Ground-state bootstrap of a chain of quartic oscillators

On the whole of ℝ³, with ħ = 1, H = ½(p_x² + p_y² + p_z²) + V and
  V = 0.5(x² + y² + z²) + 0.5(x⁴ + y⁴ + z⁴) + 0.5[(x − y)⁴ + (y − z)⁴].
Bound the ground energy E₀ on both sides.

Bounds, including derived ones, are rounded outwards (lower ones down, upper ones up). Widths and growth factors come from the printed numbers, and keep two significant digits.

Expanded, V = x⁴ − 2x³y + 3x²y² − 2xy³ + 1.5y⁴ − 2y³z + 3y²z² − 2yz³ + z⁴ + 0.5x² + 0.5y² + 0.5z². The ground state is invariant under (x, y, z) → (−x, −y, −z) and (x, z) → (z, x). The partial derivatives of V are
  V_x = 4x³ − 6x²y + 6xy² − 2y³ + x
  V_y = −2x³ + 6x²y − 6xy² + 6y³ − 6y²z + 6yz² − 2z³ + y
  V_z = −2y³ + 6y²z − 6yz² + 4z³ + z
Stationarity, ⟨[H, O]⟩ = 0, gives
  O = xp_x: ⟨p_x²⟩ = 4⟨x⁴⟩ − 6⟨x³y⟩ + 6⟨x²y²⟩ − 2⟨xy³⟩ + ⟨x²⟩
  O = yp_y: ⟨p_y²⟩ = −2⟨x³y⟩ + 6⟨x²y²⟩ − 6⟨xy³⟩ + 6⟨y⁴⟩ − 6⟨y³z⟩ + 6⟨y²z²⟩ − 2⟨yz³⟩ + ⟨y²⟩
  O = xp_y − yp_x: −2⟨x⁴⟩ + 2⟨x³y⟩ − 6⟨xy²z⟩ + 6⟨xyz²⟩ − 2⟨xz³⟩ + 2⟨y⁴⟩ = 0
  O = yp_z − zp_y: 2⟨x³z⟩ − 6⟨x²yz⟩ + 6⟨xy²z⟩ − 2⟨y⁴⟩ − 2⟨yz³⟩ + 2⟨z⁴⟩ = 0
So E₀ = ⟨ε⟩, with ε = 3x⁴ − 6x³y + 9x²y² − 6xy³ + 4.5y⁴ − 6y³z + 9y²z² − 6yz³ + 3z⁴ + x² + y² + z².

Every state has ⟨O†O⟩ ≥ 0, and the ground state also has ⟨O†[H, O]⟩ ≥ 0, as O cannot lower its energy. For O = ∂_x + W, with a polynomial W, these are ⟨P⟩ ≥ 0 and ⟨N⟩ ≥ 0, where
  P = xV_x + W² − W_x, N = ½V_xx − 2WV_x + 0.5|∇W|², and likewise in the other variables.

From below:
  O = ∂_x + 1.7x − 0.3y: P₁ = 4x⁴ − 6x³y + 6x²y² − 2xy³ + 3.89x² − 1.02xy + 0.09y² − 1.7
  O = ∂_y − 0.3x + 2y − 0.3z: P₂ = −2x³y + 6x²y² − 6xy³ + 6y⁴ − 6y³z + 6y²z² − 2yz³ + 0.09x² − 1.2xy + 0.18xz + 5y² − 1.2yz + 0.09z² − 2
  O = ∂_z − 0.3y + 1.7z: P₃ = −2y³z + 6y²z² − 6yz³ + 4z⁴ + 0.09y² − 1.02yz + 3.89z² − 1.7
  ε − 0.5P₁ − 0.5P₂ − 0.5P₃ = x⁴ − 2x³y + 3x²y² − 2xy³ + 1.5y⁴ − 2y³z + 3y²z² − 2yz³ + z⁴ − 0.99x² + 1.11xy − 0.09xz − 1.59y² + 1.11yz − 0.99z² + 2.7
This equals 2.14 + vᵀGv, where the positive pivots of G's Gaussian elimination show that it is a sum of squares:
  v = (z², yz, y², xz, xy, x², 1), G = [1, −1, 0.7, 0, 0.01, −0.05, −0.495; −1, 1.6, −1, −0.01, −0.05, 0.01, 0.555; 0.7, −1, 1.5, 0.05, −1, 0.7, −0.795; 0, −0.01, 0.05, 0.1, −0.01, 0, −0.045; 0.01, −0.05, −1, −0.01, 1.6, −1, 0.555; −0.05, 0.01, 0.7, 0, −1, 1, −0.495; −0.495, 0.555, −0.795, −0.045, 0.555, −0.495, 0.56], pivots ≈ 1.0, 0.60, 0.86, 0.097, 0.35, 0.34, 0.019
Hence E₀ ≥ 2.14.

From above:
  O = ∂_x + 2.7x − 0.2y: N₄ = −21.6x⁴ + 34x³y − 34.8x²y² + 13.2xy³ − 0.8y⁴ + 0.6x² − 5.6xy + 3y² + 4.165
  O = ∂_y − 0.2x + 3.2y − 0.2z: N₅ = −0.8x⁴ + 15.2x³y − 0.8x³z − 40.8x²y² + 2.4x²yz + 40.8xy³ − 4.8xy²z + 2.4xyz² − 0.8xz³ − 38.4y⁴ + 40.8y³z − 40.8y²z² + 15.2yz³ − 0.8z⁴ + 3x² − 5.6xy + 2.6y² − 5.6yz + 3z² + 5.66
  O = ∂_z − 0.2y + 2.7z: N₆ = −0.8y⁴ + 13.2y³z − 34.8y²z² + 34yz³ − 21.6z⁴ + 3y² − 5.6yz + 0.6z² + 4.165
  −ε − 0.2N₄ − 0.16N₅ − 0.2N₆ = 1.448x⁴ − 3.232x³y + 0.128x³z + 4.488x²y² − 0.384x²yz − 3.168xy³ + 0.768xy²z − 0.384xyz² + 0.128xz³ + 1.964y⁴ − 3.168y³z + 4.488y²z² − 3.232yz³ + 1.448z⁴ − 1.6x² + 2.016xy − 2.616y² + 2.016yz − 1.6z² − 2.5716
This equals −3.57 + vᵀGv:
  v = (z², yz, y², xz, xy, x², 1), G = [1.448, −1.616, 1.08, 0.064, −0.117, −0.067, −0.8; −1.616, 2.328, −1.584, −0.075, 0.37, −0.117, 1.008; 1.08, −1.584, 1.964, 0.014, −1.584, 1.08, −1.308; 0.064, −0.075, 0.014, 0.134, −0.075, 0.064, 0; −0.117, 0.37, −1.584, −0.075, 2.328, −1.616, 1.008; −0.067, −0.117, 1.08, 0.064, −1.616, 1.448, −0.8; −0.8, 1.008, −1.308, 0, 1.008, −0.8, 0.9984], pivots ≈ 1.4, 0.52, 0.89, 0.13, 0.11, 0.15, 0.027
Hence E₀ ≤ 3.57.

Give weight 1 to x, y and z and weight 2 to each momentum. Both conditions, for all O up to a total weight, and stationarity, for products of two such O, form a semidefinite program in the moments. Its least and greatest ⟨H⟩ bound E₀, and its duals are checked exactly. The width between the bounds is relative to the zero-point energy, E₀ − min V ≈ 2.67.

constraints | free moments | lower | upper | width | seconds
⟨V⟩ with position moments only | 13 | 0 | none | — | 0.04
weight 2, without ⟨O†[H, O]⟩ ≥ 0 | 12 | 2.23 | none | — | 0.04
weight 2 (13 operators) | 12 | 2.23 | 3.38 | 0.43 | 0.08
weight 3 (32 operators) | 32 | 2.6720 | 2.715 | 0.016 | 0.2
weight 4 (71 operators) | 65 | 2.674909 | 2.67529 | 1.4×10⁻⁴ | 1
weight 5 (140 operators) | 129 | 2.67492065 | 2.67492108 | 1.6×10⁻⁷ | 10

Trial states give E₀ ≤ 2.80 (Hartree product) and E₀ ≤ 2.67492068 (24 oscillator states a variable). The bootstrap's upper bound passes the first at weight 3.

With constraints left out at weight 4, each bound's distance from the opposite end of the best interval, [2.67492065, 2.67492068], grows by the factor in brackets:

restriction | lower | upper
momenta appear in no product | 2.6656 (×800) | 3.28 (×1600)
no product of two momenta | 2.67481 (×9.5) | 2.67533 (×1.1)
no O above weight 2 mixes three variables | 2.674903 (×1.5) | 2.67537 (×1.2)
⟨O†O⟩ only without momenta | 2.51 (×14000) | 2.729 (×150)
no O of weight 4 acts on y | 2.67393 (×85) | 2.693 (×49)

The same constraints bound other means. The further columns are uncertified.

mean of | certified at weight 4 | a loose optimum at weight 2, without ⟨O†[H, O]⟩ ≥ 0 | Hartree product state
x² | [0.25409, 0.25423] | 0.3059 | 0.23
y² | [0.22370, 0.22387] | 0.26 | 0.19
xy | [0.05085, 0.05097] | 0.045 | 0 within 10⁻⁴
xz | [0.01756, 0.01765] | 0.012 | 0 within 10⁻⁴
x⁴ | [0.18274, 0.18287] | 0.1162 | 0.15
p_x² | [1.04296, 1.04319] | 0.84 | 1.09

The loose optimum has ⟨x⁴⟩/⟨x²⟩² = 1.24, while the true ratio is in [2.827, 2.833]. The variance of y is at least 0.223, so the dipole sum rule makes its polarizability at least 4 × 0.223² ≥ 0.198. The harmonic approximation min V + ½Σω, with min V ≈ 0 and ω ≈ 1, 1, 1, gives 1.5, which is provably too low.